Three lower bounds compared for a sum of exponentials

A particle in three dimensions has H = −∇² + V with V = −12e^(−r) − 4e^(−3r) (ħ²/2m = 1). E₀ is its lowest energy. Bound E₀ by a solvable potential, by a factorization and by Temple's inequality.

Bounds are rounded outwards (lower ones down, upper ones up), and energy variances are rounded up. Gaps, percentages and ratios of misses come from the rounded numbers as printed.

The ground state has no node, so work among s states. On u = rψ, with u(0) = 0, H acts as −u″ + Vu. Put z = 1 − e^(−r) ∈ (0, 1), so that z′ = 1 − z and V = −16 + 24z − 12z² + 4z³.

The Hulthén potential V₀ = −3/z has levels eₙ = −(3 + (n + 1)²)²/(2n + 2)² while (n + 1)² < 3, and a continuum from −3. Since
  z(V − V₀ + 5/8) = 3 − 123z/8 + 24z² − 12z³ + 4z⁴ = (z − 1/2)²[4(z − 1)² + 7/16] + (169/16)(z − 11/26)² ≥ 0
min–max gives E₀ ≥ −4 − 5/8 = −37/8.

For real W(r), integrating ‖u′ + Wu‖² by parts gives H = A†A + U, with A = d/dr + W and U = V + W′ − W² (it is enough to treat u that vanish near r = 0). As A†A ≥ 0, E₀ ≥ inf U, and a number lies under U if the difference can be written with no negative term. With W = a/z + bz + kz², U = −(a² + a)/z² + a/z − 2ab + b − 16 + (−2ak − b + 2k + 24)z − (b² + 2k + 12)z² + (4 − 2bk)z³ − k²z⁴, and inf U is largest near a = −0.877, b = 4.70 and k = −2.25. For W = −13/(15z) + 14z/3 − 34z²/15,
  W′ = 13/(15z²) − 13/(15z) + 14/3 − 46z/5 + 68z²/15 and W² = 169/(225z²) − 364/45 + 884z/225 + 196z²/9 − 952z³/45 + 1156z⁴/225
  U = 26/(225z²) − 13/(15z) − 146/45 + 2446z/225 − 1316z²/45 + 1132z³/45 − 1156z⁴/225
  z²(U + 181/50) = 26/225 − 13z/15 + 169z²/450 + 2446z³/225 − 1316z⁴/45 + 1132z⁵/45 − 1156z⁶/225 = (z − 1/4)²[(z − 5/8)²[z(3637/225 − 1156z/225) + 3641/800] + 571/92160 + 37z/1920 + z²/32] + (1/64)(z − 43/90)² + 101/207360 ≥ 0
so E₀ ≥ −181/50 = −3.62.

Let E₁ be the bottom of the rest of the spectrum in this sector. The Hulthén potential V₀ = −7/z has levels eₙ = −(7 + (n + 1)²)²/(2n + 2)² while (n + 1)² < 7, and a continuum from −7. Since
  z(V − V₀ − 25/4) = 7 − 89z/4 + 24z² − 12z³ + 4z⁴ = (z − 3/4)²[4(z − 3/4)² + 19/2] + (z − 5/8)² ≥ 0
min–max gives E₁ ≥ −121/16 + 25/4 = −21/16 > −4/3. If E₁ ≥ ρ, then (H − E₀)(H − ρ) ≥ 0, so a state of mean energy η < ρ and variance σ² gives Temple's bounds η − σ²/(ρ − η) ≤ E₀ ≤ η.

For u = (1 + 2z)φ with φ = z e^(−3r/2), (H + 3)u = (19/4 − 53z/2 + 36z² − 20z³ + 8z⁴)φ. Averaging over the normalized φ², ⟨zⁿ⁺¹⟩/⟨zⁿ⟩ = (n + 3)/(n + 6), so ⟨z⟩ = 1/2, ⟨z²⟩ = 2/7, ⟨z³⟩ = 5/28, ⟨z⁴⟩ = 5/42, ⟨z⁵⟩ = 1/12, ⟨z⁶⟩ = 2/33, ⟨z⁷⟩ = 1/22 and ⟨z⁸⟩ = 5/143. Then
  ‖u‖² = ⟨1 + 4z + 4z²⟩ = 1 + 2 + 8/7 = 29/7
  (u, (H + 3)u) = ⟨19/4 − 17z − 17z² + 52z³ − 32z⁴ + 16z⁵⟩ = 19/4 − 17/2 − 34/7 + 65/7 − 80/21 + 4/3 = −151/84
  ‖(H + 3)u‖² = ⟨361/16 − 1007z/4 + 4177z²/4 − 2098z³ + 2432z⁴ − 1864z⁵ + 976z⁶ − 320z⁷ + 64z⁸⟩ = 361/16 − 1007/8 + 4177/14 − 5245/14 + 6080/21 − 466/3 + 1952/33 − 160/11 + 320/143 = 69001/48048
so η = −3 + (−151/84)/(29/7) = −1195/348 and σ² = (69001/48048)/(29/7) − (151/348)² < 0.159. Thus E₀ ≥ −1195/348 − 0.159/(−4/3 + 1195/348) > −3.510.

So −3.510 ≤ E₀ ≤ −3.433, a gap of 2.2% of the binding energy. Numerically (uncertified) E₀ ≈ −3.4476. On the same scale the lower bounds −4.625, −3.620 and −3.510 miss it by 34%, 5.0% and 1.8%, and the upper by 0.42%. Here Temple's inequality comes 0.1724/0.0624 ≈ 2.8 times closer than the factorization.